Onsager's bound for 120 line charges in a round harmonic trap

120 classical line charges (or point vortices) move in a plane, each of charge q = 1. A pair at distance r has the energy −qq′ ln r, and the trap gives each particle ρ²/2, where ρ is its distance from the centre. A charge 30 of the same sign is fixed at the centre. Enclose the lowest energy E₀.

Bounds are rounded outwards (lower ones down, upper ones up). Gaps come from the printed bounds.

Onsager's idea is to smear each charge over a disc of radius a. By Newton's theorem that can only lower the repulsions, and it adds the self-energy q²(1/8 − ½ ln a). The result is a charged fluid, whose energy is convex in its density, so it can't lie below the fluid's equilibrium.

The fluid. A layer that encloses the charge y balances at ρ² = y, and adds (y/2)(1 − ln y) per unit charge, whose integral is y²(3/8 − ¼ ln y). Here y runs from 30 to 150, so ρ runs from 5.4772 to 12.2474 and the energy is −19319.5541.

Smearing also raises a particle's trap energy by (1/4)qa². The two costs are least at a² = q, when the disc has the fluid's density, and then total q²(3/8 − ½ ln a). So a = 1, and with the unrounded a each particle costs 0.375. Subtracting 45.0000 gives E₀ ≥ −19364.555.

The best of 300 numerical descents gives −19364.555 ≤ E₀ ≤ −19364.092. Its particles lie at these ρ:
fluid | crystal | 2a | median distance to the nearest particle
5.48–12.25 | 21 at 6.32–6.34, 27 at 7.94–8.07, 33 at 9.60–9.81, 39 at 11.36–11.44 | 2.00 | 1.76

Overlapping discs account for 14.3% of the gap (uncertified, from unrounded values): 228 pairs within 2.00, the closest at 1.73. The rest is the smeared crystal's energy above the fluid's. Relative to Σq² = 120, the gap is 0.39%. Other shapes, each at its best size, do no better:
smearing | lower bound | gap
hollow rings | −19370.35 | 5.2%
Gaussian clouds | −19366.88 | 2.3%